Counting the levels of OH⁸⁺ under −2 at R = 6

An electron in ℝ³ has H = −½Δ − 8/r_A − 1/r_B in atomic units, with A and B fixed 6 apart. How many states, not counting spin, lie below E = −2?

Intervals for energies are rounded outwards (lower ends down, upper ends up). The percentage comes from the printed numbers.

The united atom, of charge 9, has n < 9/2 there, or 1 + 4 + 9 + 16 = 30 states. The classical phase space holds 24.6. None of this is a proof.

With ξ = (r_A+r_B)/6, η = (r_B−r_A)/6 and axial angular momentum ±m, 2r_Ar_B(H + 2) splits into
X = −∂(ξ²−1)∂ + m²/(ξ²−1) + 36(ξ²−1) − 54ξ and Y = −∂(1−η²)∂ + m²/(1−η²) + 36(1−η²) − 42η.
Its positive prefactor keeps the number of negative directions, so each pair of eigenvalues with αᵢ + βⱼ < 0 is one level under −2, whose united-atom name has l = j+m and n = i+l+1. On Laguerre and Legendre series X and Y are diagonal plus squares. Dropping all squares gives αᵢ ≥ 12(2i+m+1) − m²/4 − 69.75 and βⱼ ≥ l(l+1) − 42. Keeping the squares among the first N and L coefficients raises these floors, and setting the other coefficients to zero gives ceilings. That brackets the number of levels at each m:
N | L | m=0 | m=1 | m=2 | m=3 | m≥4 | states | time
0 | 0 | 0–33 | 0–23 | 0–15 | 0–9 | 0–7 | 0–141 | 2 ms
2 | 3 | 3–25 | 2–17 | 1–9 | 0–4 | 0–1 | 9–87 | 10 ms
3 | 5 | 6–18 | 4–11 | 2–4 | 1 | 0 | 20–50 | 10 ms
4 | 7 | 8–13 | 6–7 | 3 | 1 | 0 | 28–35 | 20 ms
5 | 9 | 10 | 6 | 3 | 1 | 0 | 30 | 20 ms

Here are the eigenvalues, each certified to a unit in its last place, and the last β with which each α has a negative sum. All of them grow with m, so the first empty m ends the list.
m = 0: α = −46.1, −26.9, −3.2, 24.1, 54.4, …; β = −27.7, −0.7, 22.8, 41.3, 47.8, …. −46.1 pairs up to 41.3 (1sσ to 4fσ); −26.9 pairs up to 22.8 (2sσ to 4dσ); −3.2 pairs up to −0.7 (3sσ, 4pσ); 24.1 pairs up to −27.7 (4sσ).
m = 1: α = −37.8, −16.1, 9.6, 38.5, …; β = −13.3, 12.1, 33.4, 48.5, …. −37.8 pairs up to 33.4 (2pπ to 4fπ); −16.1 pairs up to 12.1 (3pπ, 4dπ); 9.6 pairs up to −13.3 (4pπ).
m = 2: α = −29.2, −5.2, 22.2, …; β = 1.3, 25.0, 44.1, …. −29.2 pairs up to 25.0 (3dδ, 4fδ); −5.2 pairs up to 1.3 (4dδ).
m = 3: α = −20.3, 5.7, …; β = 16.2, 38.1, …. −20.3 pairs up to 16.2 (4fφ).
m = 4: α = −11.2, …; β = 31.5, …. No sum is negative.
That makes exactly 10 + 2×(6 + 3 + 1) = 30 states.

The last level in is 4sσ, in [−2.13, −2.12], and the first out is 5gσ, in [−1.86, −1.85]. Phase space was 18% too low.

At R = 3, X's last terms become 9(ξ²−1) − 27ξ, and Y's 9(1−η²) − 21η.
m = 0: α = −26.2, −18.0, −5.7, 9.6, 27.4, …; β = −12.9, 2.1, 13.9, 21.1, 27.2, …. −26.2 pairs up to 21.1 (1sσ to 4fσ); −18.0 pairs up to 13.9 (2sσ to 4dσ); −5.7 pairs up to 2.1 (3sσ, 4pσ); 9.6 pairs up to −12.9 (4sσ).
m = 1: α = −23.8, −12.9, 1.1, 17.8, …; β = −4.6, 9.1, 19.3, 27.1, …. −23.8 pairs up to 19.3 (2pπ to 4fπ); −12.9 pairs up to 9.1 (3pπ, 4dπ); 1.1 pairs up to −4.6 (4pπ).
m = 2: α = −20.8, −7.8, 7.8, …; β = 4.2, 16.6, 26.5, …. −20.8 pairs up to 16.6 (3dδ, 4fδ); −7.8 pairs up to 4.2 (4dδ).
m = 3: α = −17.5, −2.8, …; β = 13.5, 25.4, …. −17.5 pairs up to 13.5 (4fφ).
m = 4: α = −13.9, …; β = 23.7, …. No sum is negative.
That makes exactly 10 + 2×(6 + 3 + 1) = 30 states.

At R = 12, X's last terms become 144(ξ²−1) − 108ξ, and Y's 144(1−η²) − 84η.
m = 0: α = −87.8, −44.7, 2.6, 53.8, 108.5, …; β = −57.6, −6.6, 40.6, 83.4, 102.9, …. −87.8 pairs up to 83.4 (1sσ to 4fσ); −44.7 pairs up to 40.6 (2sσ to 4dσ); 2.6 pairs up to −6.6 (3sσ, 4pσ); 53.8 pairs up to −57.6 (4sσ).
m = 1: α = −67.4, −22.1, 27.3, 80.3, …; β = −31.2, 18.1, 63.2, 103.5, …. −67.4 pairs up to 63.2 (2pπ to 4fπ); −22.1 pairs up to 18.1 (3pπ, 4dπ); 27.3 pairs up to −31.2 (4pπ).
m = 2: α = −46.8, 0.6, 51.9, …; β = −4.6, 42.7, 85.7, …. −46.8 pairs up to 42.7 (3dδ, 4fδ); 0.6 pairs up to −4.6 (4dδ).
m = 3: α = −26.1, 23.4, …; β = 22.1, 67.4, …. −26.1 pairs up to 22.1 (4fφ).
m = 4: α = −5.3, …; β = 48.9, …. No sum is negative.
That makes exactly 10 + 2×(6 + 3 + 1) = 30 states.